Weighted clusters for the spin-1 Heisenberg model with single-ion anisotropy on a 1/3-depleted square lattice, J = (0.4, 0.3, 1), Δ = 1, D = −1

Spins 1 sit on an infinite square lattice with 1/3 of its sites removed. Its 2D cell has four sites (A1, A2, B1, B2), and A2(−1,0) is A2 shifted by (−1,0) cells. Each cell's five bonds form three symmetry classes:
class 1, J₁ = 0.4: A1–A2, A1–A2(−1,0) (making chains)
class 2, J₂ = 0.3: A1–B1, A2–B2(0,−1) (making dimers)
class 3, J₃ = 1: B1–B2 (making dimers)
H = Σ J (SˣᵢSˣⱼ + SʸᵢSʸⱼ + Δ SᶻᵢSᶻⱼ) + D Σ (Sᶻᵢ)² counts each bond once, with Δ = 1, D = −1 and ħ = 1. Bound the ground-state energy per site, e.

Bounds are rounded outwards (lower ones down, upper ones up). Gaps and percentages come from the printed numbers.

Let t₁, t₂, t₃ be the means of ⟨SˣSˣ + SʸSʸ⟩ over each class, z₁, z₂, z₃ those of ⟨SᶻSᶻ⟩ over each class and q(A), q(B) those of ⟨(Sᶻ)²⟩ over each letter's sites. Then e = 0.2 t₁ + 0.15 t₂ + 0.25 t₃ + 0.2 z₁ + 0.15 z₂ + 0.25 z₃ − 0.5 q(A) − 0.5 q(B). One bond splits by its total Sᶻ, with levels −0.8, 0.4, −0.4, −0.4, 0.4, 0.4 in class 1; −0.6, 0.3, −0.3, −0.3, 0.3, 0.3 in class 2; −2, 1, −1, −1, 1, 1 in class 3. (Sᶻ)² is 0 or 1. Term by term, e ≥ −(1/2) × 0.8 − (1/2) × 0.6 − (1/4) × 2 − 1 = −2.2000.

Any state bounds e from above. These repeat a unit along the given cell vectors, perhaps with commuting or disjoint gates on top, so that interval arithmetic can evaluate them on the infinite lattice.
optimized unit | repeated by | e ≤
four unentangled spins | (1,0) (0,1) | −1.6 + 10⁻⁶
one 8-site cluster | (2,0) (1,1) | −1.6993
one 8-site cluster joined by two 3-site gates | (2,0) (1,1) | −1.7109

For Anderson's cluster bound, spread one cell's total couplings, 0.8 for t₁, 0.6 for t₂, 1 for t₃, 0.8 for z₁, 0.6 for z₂, 1 for z₃, −2 for q(A) and −2 for q(B), over the matching terms in a cluster, to make an operator W. Averaged over its symmetry copies, ⟨W⟩ = 4e in the ground state, so e ≥ λ/4 for its lowest eigenvalue λ. The weights can be tuned, and other terms added with weights that cancel over equivalent places, since neither changes that average. These are four of 10 clusters tried with tuned weights, each the best trade-off of bound and simplicity in its size range, except II, picked as a weaker contrast:
I, A1 with its three neighbours and two further sites: A1, B1, B2, A2(0,1), A2, A2(−1,0)
II, a class-1 bond with two of its four neighbours and two further sites: A1, A2, B1, B2(0,−1), B2, B1(0,−1)
III, A1 with its three neighbours and three further sites: A1, B1, B2, A2, A2(−1,0), A1(1,0), A1(−1,0)
IV, a class-3 bond with its two neighbours and four further sites: B1, B2, A1, A2(0,1), A2, A1(0,1), A2(−1,0), A1(1,1)

The table has certified lower bounds on e, with the number of free weights in brackets. The gap is from a row's best bound to the best trial state's energy, relative to 1.0442, that state's depth below the infinite-temperature energy −2/3.
cluster | sites | bonds by class | equal weights | tuned weights | added pair terms | added three-site terms | gap | seconds
I | 6 | 2+2+1 | −1.7339 | −1.7152 (5) | −1.7150 (9) | −1.7149 (23) | 0.38% | 1
II | 6 | 1+2+2 | −1.7568 | −1.7552 (1) | none free | none free | 4.2% | 0.3
III | 7 | 4+1+1 | −1.7354 | −1.7168 (5) | −1.7144 (9) | −1.7142 (23) | 0.32% | 2
IV | 8 | 4+2+1 | −1.7253 | −1.7140 (1) | none free | not run | 0.30% | 1
On IV, tuned weights close 78% of the gap from −1.7253 and added pair terms none.

Number the sites of I from 1 to 6. Each row's terms share its weight evenly.
for | terms | equal weight | mean in a ground state of that W | tuned weight
t₁ | 1–5, 1–6 | 0.8 | −0.422 | 0.8
t₂ | 1–2 | 0.3 | −0.191 | 0.46
t₂ | 3–4 | 0.3 | −0.241 | 0.14
t₃ | 2–3 | 1 | −0.671 | 1
z₁ | 1–5, 1–6 | 0.8 | −0.903 | 0.8
z₂ | 1–2 | 0.3 | −0.753 | 0.48
z₂ | 3–4 | 0.3 | −0.821 | 0.12
z₃ | 2–3 | 1 | −0.890 | 1
q(A) | 1 | −0.5 | 0.915 | −2.63
q(A) | 4 | −0.5 | 0.984 | 0.09
q(A) | 5, 6 | −1 | 0.957 | 0.54
q(B) | 2 | −1 | 0.904 | −1.18
q(B) | 3 | −1 | 0.901 | −0.82
Equal weights let q(A) be 0.915 on site 1 but 0.984 on the equivalent site 4. Tuning gives these two terms the weights −2.6 and 0.090, and both means become 0.961 in a mixture of the tuned W's lowest states. For total Sᶻ = 0, 1, 2, 3, 4, W's lowest levels are −6.8621, −6.8607, −6.8606, −5.7730, −4.9745, and no other sector goes below the least of them. With these rounded weights, interval Cholesky factorization proves W ≥ −6.8622, so e ≥ −1.7156. The table's −1.7152 comes from a separate certificate, with the weights tuned to seven decimals.

The best lower bound is the table's entry for IV with tuned weights, whose certificate isn't printed. So −1.7140 ≤ e ≤ −1.7109, which is 0.1109 to 0.1140 below the unentangled state's −1.6. Diagonalizing 8 sites with periods (2,0) (1,1) gives an uncertified −1.7136.
uncertified mean | optimum of cluster IV | best trial state | difference × coefficient in e
t₁ | −0.2769 | −0.2268 | 0.0100
t₂ | −0.1708 | −0.1581 | 0.0019
t₃ | −0.6731 | −0.6597 | 0.0034
z₁ | −0.9380 | −0.9486 | −0.0021
z₂ | −0.7883 | −0.8145 | −0.0039
z₃ | −0.8978 | −0.9027 | −0.0012
q(A) | 0.9626 | 0.9692 | −0.0033
q(B) | 0.9061 | 0.9095 | −0.0017
The last column adds up to 0.0031, which is cluster IV's gap.

Retuning cluster I, without added terms, at other values of D gives these bounds, beside some of its uncertified means:
D | e ≥ | q(A) | q(B)
−1.75 | −2.4299 | 0.98 | 0.95
−1.5 | −2.1890 | 0.98 | 0.94
−1.25 | −1.9505 | 0.97 | 0.93
−0.75 | −1.4847 | 0.94 | 0.88
−0.5 | −1.2615 | 0.91 | 0.83
0 | −0.8648 | 0.67 | 0.67
Used as a trial state at another D, the original ground state has energy e + (0.5 q(A) + 0.5 q(B))(D + 1), which can't be below that row's bound. Since e ≤ −1.7109, D = −0.75 gives 0.5 q(A) + 0.5 q(B) ≥ (−1.4847 + 1.7109)/0.25 ≥ 0.904 and D = −1.5 gives 0.5 q(A) + 0.5 q(B) ≤ (−2.1890 + 1.7109)/(−0.5) ≤ 0.957.